Rotating before bounding: the transverse-field Ising model on an open chain of four sites

Each site has a spin ½ with Pauli matrices X, Y, Z, and a string is a product of these. Enclose the lowest eigenvalue E₀ of
  (a) H = −2Z₁Z₂ − 4Z₂Z₃ − 2Z₃Z₄ − 3X₁ − 4X₂ − 4X₃ − 3X₄
  (b) H = 2Z₁Z₂ + Z₂Z₃ + 2Z₃Z₄ − X₁ − X₂ − X₃ − X₄
  (c) H = 3Z₁Z₂ + 2Z₂Z₃ + 3Z₃Z₄ − 4X₁ − X₂ − X₃ − 4X₄

Bounds, including intermediate ones, are rounded outwards (lower ones down, upper ones up). Percentages come from the rounded numbers as printed.

(a) A sum Σ aP of mutually anticommuting strings squares to Σ a², so it is at least −√(Σ a²). Splitting the terms into such groups,
  −4X₂ − 2Z₁Z₂ ≥ −√(16 + 4) = −2√5
  −4X₃ − 4Z₂Z₃ ≥ −√(16 + 16) = −4√2
  −3X₄ − 2Z₃Z₄ ≥ −√(9 + 4) = −√13
  −3X₁ ≥ −3
and E₀ ≥ −3 − 4√2 − 2√5 − √13 ≥ −16.7346.

A unitary U = exp(iθG/2) keeps the spectrum but changes this bound, so G and θ can be chosen to improve it. A string P that anticommutes with G becomes U†PU = cP + i·sPG, where c = cos θ and s = sin θ. G = Y₂Z₃ with c = 0.6, s = 0.8 sends
  −2Z₁Z₂ → −1.2Z₁Z₂ − 1.6Z₁X₂Z₃, −4Z₂Z₃ → −2.4Z₂Z₃ − 3.2X₂, −4X₂ → −2.4X₂ + 3.2Z₂Z₃, −4X₃ → −2.4X₃ − 3.2Y₂Y₃
and gives H′ = −1.2Z₁Z₂ − 1.6Z₁X₂Z₃ + 0.8Z₂Z₃ − 5.6X₂ − 2Z₃Z₄ − 3X₁ − 2.4X₃ − 3.2Y₂Y₃ − 3X₄.

Grouping again,
  −3X₁ − 1.6Z₁X₂Z₃ ≥ −3.4
  −5.6X₂ − 1.2Z₁Z₂ − 3.2Y₂Y₃ ≥ −6.561
  −2.4X₃ + 0.8Z₂Z₃ ≥ −2.53
  −3X₄ − 2Z₃Z₄ ≥ −3.606
so E₀ ≥ −16.097.

For an upper bound, use the original H and start from the state with X₁ = X₂ = X₃ = X₄ = 1. Apply U in turn for
  G = Y₂Z₃, c₁ = 15/17, s₁ = 8/17
  G = Z₃Y₄, c₂ = 24/25, s₂ = 7/25
  G = Y₁Z₂, c₃ = 24/25, s₃ = 7/25
Only products of the fixed strings have nonzero means in the starting state, so ⟨Z₁Z₂⟩ = s₃ = 7/25, ⟨Z₂Z₃⟩ = s₁ = 8/17, ⟨Z₃Z₄⟩ = s₂ = 7/25, ⟨X₁⟩ = c₃ = 24/25, ⟨X₂⟩ = c₁c₃ = 72/85, ⟨X₃⟩ = c₁c₂ = 72/85, ⟨X₄⟩ = c₂ = 24/25. This gives ⟨H⟩ = −2·(7/25) − 4·(8/17) − 2·(7/25) − 3·(24/25) − 4·(72/85) − 4·(72/85) − 3·(24/25) = −6604/425 ≤ −15.5388.

Hence −16.097 ≤ E₀ ≤ −15.5388, a gap of 3.6% of the trial energy's depth below the spectrum's mean (at 0). Numerically (uncertified) E₀ ≈ −15.5789, so the lower bound has 93% of the slack.

(b) Grouping the terms,
  −X₂ + 2Z₁Z₂ ≥ −√(1 + 4) = −√5
  −X₃ + Z₂Z₃ ≥ −√(1 + 1) = −√2
  −X₄ + 2Z₃Z₄ ≥ −√(1 + 4) = −√5
  −X₁ ≥ −1
and E₀ ≥ −1 − √2 − 2√5 ≥ −6.8864.

G = Y₃Z₄ with c = 0.96, s = 0.28 sends
  Z₂Z₃ → 0.96Z₂Z₃ + 0.28Z₂X₃Z₄, 2Z₃Z₄ → 1.92Z₃Z₄ + 0.56X₃, −X₃ → −0.96X₃ + 0.28Z₃Z₄, −X₄ → −0.96X₄ − 0.28Y₃Y₄
and gives H′ = 2Z₁Z₂ + 0.96Z₂Z₃ + 0.28Z₂X₃Z₄ + 2.2Z₃Z₄ − 0.4X₃ − X₁ − X₂ − 0.96X₄ − 0.28Y₃Y₄.
G = Z₁Y₂ with c = 0.6, s = −0.8 sends
  2Z₁Z₂ → 1.2Z₁Z₂ − 1.6X₂, 0.96Z₂Z₃ → 0.576Z₂Z₃ − 0.768Z₁X₂Z₃, 0.28Z₂X₃Z₄ → 0.168Z₂X₃Z₄ − 0.224Z₁X₂X₃Z₄, −X₁ → −0.6X₁ + 0.8Y₁Y₂, −X₂ → −0.6X₂ − 0.8Z₁Z₂
and gives H″ = 0.4Z₁Z₂ − 2.2X₂ + 0.576Z₂Z₃ − 0.768Z₁X₂Z₃ + 0.168Z₂X₃Z₄ − 0.224Z₁X₂X₃Z₄ + 2.2Z₃Z₄ − 0.4X₃ − 0.6X₁ + 0.8Y₁Y₂ − 0.96X₄ − 0.28Y₃Y₄.

Grouping again,
  −0.6X₁ + 0.4Z₁Z₂ − 0.768Z₁X₂Z₃ ≥ −1.054
  −2.2X₂ + 0.8Y₁Y₂ + 0.576Z₂Z₃ ≥ −2.411
  −0.4X₃ − 0.28Y₃Y₄ ≥ −0.489
  −0.96X₄ − 0.224Z₁X₂X₃Z₄ + 0.168Z₂X₃Z₄ + 2.2Z₃Z₄ ≥ −2.417
so E₀ ≥ −6.371.

For an upper bound, use the original H and take these blocks side by side (unnormalized, with Z = 1 on ↑):
  |↑↑⟩ + 4|↑↓⟩ + |↓↑⟩ + |↓↓⟩ on sites 1 and 2, with ⟨X₁⟩ = ⟨X₂⟩ = 10/19, ⟨Z₂⟩ = ⟨Z₁Z₂⟩ = −15/19
  |↑↑⟩ + 4|↑↓⟩ + |↓↑⟩ + |↓↓⟩ on sites 3 and 4, with ⟨X₃⟩ = ⟨X₄⟩ = 10/19, ⟨Z₃⟩ = 15/19, ⟨Z₃Z₄⟩ = −15/19
A term's mean is the product of its parts' means in the blocks. This gives ⟨H⟩ = 2·(−15/19) + (−15/19)·(15/19) + 2·(−15/19) − 10/19 − 10/19 − 10/19 − 10/19 = −2125/361 ≤ −5.8864.

Hence −6.371 ≤ E₀ ≤ −5.8864, a gap of 8.2% of the trial energy's depth below the spectrum's mean (at 0). Numerically E₀ ≈ −6.0578, so the lower bound has 65% of the slack.

(c) Grouping the terms,
  −4X₁ + 3Z₁Z₂ ≥ −√(16 + 9) = −5
  −X₃ + 2Z₂Z₃ ≥ −√(1 + 4) = −√5
  −4X₄ + 3Z₃Z₄ ≥ −√(16 + 9) = −5
  −X₂ ≥ −1
and E₀ ≥ −11 − √5 ≥ −13.2361.

G = Y₂Z₃ with c = 0.96, s = 0.28 sends
  3Z₁Z₂ → 2.88Z₁Z₂ + 0.84Z₁X₂Z₃, 2Z₂Z₃ → 1.92Z₂Z₃ + 0.56X₂, −X₂ → −0.96X₂ + 0.28Z₂Z₃, −X₃ → −0.96X₃ − 0.28Y₂Y₃
and gives H′ = 2.88Z₁Z₂ + 0.84Z₁X₂Z₃ + 2.2Z₂Z₃ − 0.4X₂ + 3Z₃Z₄ − 4X₁ − 0.96X₃ − 0.28Y₂Y₃ − 4X₄.

Grouping again,
  −4X₁ + 2.88Z₁Z₂ + 0.84Z₁X₂Z₃ ≥ −5
  −0.4X₂ − 0.28Y₂Y₃ ≥ −0.489
  −0.96X₃ + 2.2Z₂Z₃ ≥ −2.401
  −4X₄ + 3Z₃Z₄ ≥ −5
so E₀ ≥ −12.89.

For an upper bound, use the original H and start from the state with X₁ = X₂ = X₃ = X₄ = 1. Apply U in turn for
  G = Y₂Z₃, c₁ = 21/29, s₁ = −20/29
  G = Z₃Y₄, c₂ = 4/5, s₂ = −3/5
  G = Y₁Z₂, c₃ = 4/5, s₃ = −3/5
Then ⟨Z₁Z₂⟩ = s₃ = −3/5, ⟨Z₂Z₃⟩ = s₁ = −20/29, ⟨Z₃Z₄⟩ = s₂ = −3/5, ⟨X₁⟩ = c₃ = 4/5, ⟨X₂⟩ = c₁c₃ = 84/145, ⟨X₃⟩ = c₁c₂ = 84/145, ⟨X₄⟩ = c₂ = 4/5. This gives ⟨H⟩ = 3·(−3/5) + 2·(−20/29) + 3·(−3/5) − 4·(4/5) − 84/145 − 84/145 − 4·(4/5) = −1818/145 ≤ −12.5379.

Hence −12.89 ≤ E₀ ≤ −12.5379, a gap of 2.8% of the trial energy's depth below the spectrum's mean (at 0). Numerically E₀ ≈ −12.6127, so the lower bound has 79% of the slack.